Stability against breakup of charges (−2, −2, −2, +3, +3) of masses (10, 1.5, 1.5, 1, 1) in a plane

Five point charges move in a continuous plane, with H = Σ pᵢ²/2mᵢ + Σᵢ<ⱼ qᵢqⱼ/rᵢⱼ and ħ = 1. Particles 1 to 5 have charges −2, −2, −2, +3, +3 and masses 10, 1.5, 1.5, 1, 1. E is the bottom of the spectrum, at zero total momentum, with identical particles symmetric in space. Labels such as 14 name groups of particles. Is there a bound state, and by how much?

All bounds are rounded outwards (lower ones down, upper ones up). Percentages come from the printed numbers and, except the first trial function's, are rounded down.

By the HVZ theorem the continuum starts at the lowest breakup into two fragments. A trial energy proves binding only against lower bounds on those. A fragment with no attraction counts as 0, and a pair with attraction −g/r and ν = 1/mᵢ + 1/mⱼ has −2g²/ν. Triples are bounded below by a verified local energy (Barta) or by their pairs, and quadruples by a splitting into triples. Upper bounds come from Gaussians or from their own breakups. Rounded outwards:
14, 15: g = 6, ν = 1.1, energy [−65.455, −65.454]
24, 25, 34, 35: g = 6, ν = 5/3, energy −43.2
124, 125, 134, 135: [−79.197, −78.678], at least 20% below its pair 14
145: [−65.571, −65.454], not shown to be below its pair 14
234, 235: [−59.689, −59.329], at least 37% below its pair 24
245, 345: [−43.262, −43.200], not shown to be below its pair 24
1234, 1235: [−87.135, −78.678]
1245, 1345: [−146.398, −115.447]
2345: [−108.216, −90.780]

The breakups, up to symmetry, are:
fragments | their charges | energy
234 + 15 | −1, +1 | [−125.144, −124.783]
124 + 35 | −1, +1 | [−122.397, −121.878]
1245 + 3 | +2, −2 | [−146.398, −115.447]
2345 + 1 | +2, −2 | [−108.216, −90.780]
1234 + 5 | −3, +3 | [−87.135, −78.678]
145 + 23 | +4, −4 | [−65.571, −65.454]
245 + 13 | +4, −4 | [−43.262, −43.200]
123 + 45 | −6, +6 | 0
The threshold is in [−146.398, −124.783]. If the lowest breakup has oppositely charged fragments, their 1/r tail binds them. Here every breakup is of that type. So the system is bound whatever a trial function gives.

A first trial function is exp(−Σ aᵢⱼrᵢⱼ²), with a₁₄ = a₁₅ = 16, a₂₄ = a₂₅ = a₃₄ = a₃₅ = 7.0 and the rest zero. Its kinetic energy is Σaν ≈ (2 × 16 × 1.1 + 4 × 7.0 × 5/3) ≈ 81.9. Each ⟨1/r⟩ is √(2π/Ω), where Ω is the pair's resistance in a network of conductances aᵢⱼ: Ω₁₂ = Ω₁₃ = 0.1027, Ω₁₄ = Ω₁₅ = 0.04792, Ω₂₃ = 0.1429, Ω₂₄ = Ω₂₅ = Ω₃₄ = Ω₃₅ = 0.08810, Ω₄₅ = 0.06667. The potential energy is 8 × 7.822 − 12 × 11.45 + 4 × 6.631 − 24 × 8.445 + 9 × 9.708 ≈ −163.6. The total, about −81.7, is 44% short of −146.398.

Sums of such Gaussians, symmetrized and with every aᵢⱼ locally optimized as a random search adds terms, under a growing cap on their widths, give in ball arithmetic the upper bounds U. Margins are relative, and rounded down.
Gaussians | U | margin below −146.398 | below −124.783 (no proof) | seconds
1 | −109.6 | −25.2% | −12.2% | 0.02
4 | −136.4 | −6.83% | 9.30% | 0.09
12 | −146.7 | 0.206% | 17.5% | 0.5
35 | −149.228 | 1.93% | 19.5% | 1.4
100 | −149.709 | 2.26% | 19.9% | 4.6
300 | −149.778 | 2.30% | 20.0% | 28

U first passes −146.398 with 12 Gaussians. The system is bound, by at least 3.38. A separate splitting of H into triples gives E ≥ −215.98, so the binding energy is at most 91.2.

In the last trial state (⟨1/r⟩ is rounded so as to raise the energy, and ⟨r⟩ is uncertified):
pairs | qᵢqⱼ | ⟨1/r⟩ | ⟨r⟩ | ⟨r⟩ of the pair alone
12, 13 | +4 | 8.9700 | 0.170 | –
14, 15 | −6 | 16.427 | 0.126 | 0.0917
23 | +4 | 7.2059 | 0.212 | –
24, 25, 34, 35 | −6 | 11.503 | 0.168 | 0.139
45 | +9 | 8.1183 | 0.185 | –